Boundary terms in a cluster bound for the infinite-U Hubbard model on the square lattice at n = 4/5

Spin-½ electrons move on an infinite two-dimensional lattice, and the operators c are projected so that no site is doubly occupied. The bond vectors, in the lattice basis, are (1,0), (0,1). Each site has four bonds.

  H = −Σ_bonds t T_ij,

with T_ij = Σ_σ (c†_iσ c_jσ + h.c.) and n_i = n_i↑ + n_i↓. Here t = 1. There are n = 4/5 electrons per site, and e is the ground-state energy per site.

Take the cluster 00 01 02 10 11 12 20 21, with sites numbered 1 to 8 in that order. Sites are named by position, so 10 is the site at (1,0). Which equalities between the means of equivalent operators raise its lower bound on e most, starting from equal weights?

Bounds are rounded outwards (lower ones down, upper ones up). Gaps and percentages come from the printed numbers.

Averaging a ground state over the lattice's symmetries keeps its energy and gives equivalent terms equal means. So if a cluster operator h has the same total coefficient, for each type of term, as one cell of H − μ Σ n_i, then e − 0.8μ = ⟨h⟩, which is at least the lowest level λ of h over all sectors of particle number and Sᶻ. Each bound has its own best μ, and a cluster's means refer to a mixture of the lowest states of h with the right density. The cluster has the bonds 12 14 23 25 36 45 47 56 58 78. Equal weights give
  h = −0.2(T_12 + T_14 + T_23 + T_25 + T_36 + T_45 + T_47 + T_56 + T_58 + T_78) − μ[0.125(n_1 + n_2 + n_3 + n_4 + n_5 + n_6 + n_7 + n_8)],
and e ≥ −0.7253 at μ ≈ 2.53. The largest sector has 560 states. Some of the means that should agree are (uncertified)
  T_12 0.365, T_23 0.396, T_25 0.421, T_36 0.270, T_56 0.361;
  n_1 0.823, n_2 0.736, n_3 0.842, n_5 0.693, n_6 0.864.

Upper bounds come from trial states. Uncorrelated sites, filled at random, have energy 0. A Fermi sea with one fixed spin direction on each site (a net spin of 0.40 per site) gives e ≤ −0.5739. Separate strips holding 7/8 of the bonds, in matrix-product states of bond dimension 50, give e ≤ −0.5364. A gap is the distance from a lower bound to −0.5739, relative to the energy 0.5739 gained over the uncorrelated sites.

If operators F and G are equivalent in the lattice, a multiple of F − G may be added to h, and the best one forces ⟨F⟩ = ⟨G⟩. Below, operators are averaged over the permutations generated by (2 4)(3 7)(6 8). We write S_i for the spin at i and S_ij = ½ c†_i σ c_j + h.c. (σ being the Pauli matrices). For the five types of operator whose means disagree most, among simple ones on up to three orbitals, imposing just the most violated relation gives
  T_15 − T_26, with mean 0.325: e ≥ −0.7192;
  n_6 T_15 − n_1 T_26, with mean 0.295: e ≥ −0.7192;
  n_2 T_15 − n_3 T_26, with mean 0.280: e ≥ −0.7196;
  n_3 T_15 − n_6 T_48, with mean 0.268: e ≥ −0.7194;
  S_6·S_8 − S_1·S_5, with mean 0.243: e ≥ −0.7230.
Each step below makes such trials and keeps the best, reoptimizing all coefficients. An arrow is a translation, and ~ another symmetry.
step | F | G | their sites | ⟨F⟩, ⟨G⟩ before | both after | lower bound | its rise as a share of the starting gap
1 | n_6 T_15 | n_1 T_26 | 12 00 11 ~ 00 01 12 | 0.014, −0.281 | −0.129 | −0.7192 | 4.0%
2 | n_6 | n_5 | 12 → 11 | 0.853, 0.691 | 0.794 | −0.7051 | 9.3%
3 | S_2·S_35 | S_3·S_26 | 01 02 11 ~ 02 01 12 | −0.064, −0.139 | −0.087 | −0.6924 | 8.4%
4 | n_6 T_57 | n_3 T_68 | 12 11 20 ~ 02 12 21 | −0.091, −0.213 | −0.099 | −0.6922 | 0.1%
5 | n_5 S_1·S_6 | n_6 S_3·S_8 | 11 00 12 ~ 12 02 21 | 0.101, −0.036 | 0.081 | −0.6918 | 0.3%
6 | n_1 S_3·S_6 | n_6 S_4·S_7 | 00 02 12 ~ 12 10 20 | 0.073, −0.021 | 0.030 | −0.6914 | 0.3%
7 | T_28 | T_13 | 01 21 ~ 00 02 | −0.014, −0.112 | −0.068 | −0.6910 | 0.3%
8 | S_2·S_56 | S_2·S_14 | 01 11 12 ~ 01 00 10 | 0.035, −0.017 | 0.037 | −0.6896 | 0.9%
9 | n_5 T_68 | n_1 T_24 | 11 12 21 → 00 01 10 | −0.122, −0.262 | −0.182 | −0.6866 | 2.0%
10 | S_2·S_45 | S_6·S_23 | 01 10 11 ~ 12 01 02 | 0.046, −0.0001 | 0.016 | −0.6846 | 1.3%
11 | n_3 S_2·S_8 | n_2 S_1·S_7 | 02 01 21 → 01 00 20 | 0.070, −0.013 | 0.058 | −0.6843 | 0.2%
12 | n_1 n_5 | n_2 n_4 | 00 11 ~ 01 10 | 0.643, 0.594 | 0.622 | −0.6835 | 0.5%

At step 3 the largest mismatch, 0.104 between S_5·S_23 and S_2·S_36, would have gained 0.0069, against 0.0127 for the one kept. Steps 1, 3, 4, 5, 6, 7, 8, 9, 10, 11 and 12 bring in operators that h did not contain. Rounded to three decimals, the final certificate, at μ = 2.351, adds to h
  0.036(n_6 T_15 − n_1 T_26) + 0.225(n_6 − n_5) + 0.26(S_2·S_35 − S_3·S_26) + 0.012(n_6 T_57 − n_3 T_68) − 0.005(n_5 S_1·S_6 − n_6 S_3·S_8) + 0.024(n_1 S_3·S_6 − n_6 S_4·S_7) + 0.022(T_28 − T_13) + 0.121(S_2·S_56 − S_2·S_14) + 0.016(n_5 T_68 − n_1 T_24) + 0.095(S_2·S_45 − S_6·S_23) + 0.012(n_3 S_2·S_8 − n_2 S_1·S_7) + 0.031(n_1 n_5 − n_2 n_4).
With 0, 1, 2, … electrons the lowest levels are about 0.00, −0.89, −1.59, −2.07, −2.39, −2.543, −2.564, −2.564, −2.38. The proved minimum gives e ≥ −2.5645 + 2.351 × 0.8 = −0.6837. A separate certificate, not shown, has less rounded coefficients, and its own minimum over all particle numbers gives −0.6835.

Optimizing the weights of H's terms imposes 8 relations and gives −0.6895. Whole families add to that:
family | more relations | lower bound | share of that gap closed
+ S_k·S_ij | 64 | −0.6654 | 21%
+ n_k T_ij | 64 | −0.6769 | 11%
+ n_k S_i·S_j | 64 | −0.6770 | 11%
+ S_i·S_j | 11 | −0.6846 | 4.2%
+ n_i n_j | 11 | −0.6874 | 1.8%
+ n_k n_i n_j | 21 | −0.6874 | 1.8%
+ T_ij | 7 | −0.6876 | 1.6%
+ the families on up to two orbitals together | 29 | −0.6829 | 5.7%
The single families' largest mismatches at the optimized weights are S_5·S_23 0.052 against S_2·S_36 −0.023; n_2 T_15 −0.142 against n_6 T_35 −0.205; n_1 S_3·S_6 0.092 against n_6 S_1·S_4 0.012; S_3·S_6 0.114 against S_1·S_2 0.014; n_3 n_5 0.627 against n_2 n_6 0.617; n_2 n_5 n_7 0.473 against n_1 n_2 n_6 0.460; T_15 −0.124 against T_24 −0.185.

Result: −0.6654 ≤ e ≤ −0.5739, a gap of 16%. The lower bound comes from adding the family S_k·S_ij, by a separate certificate that is not shown.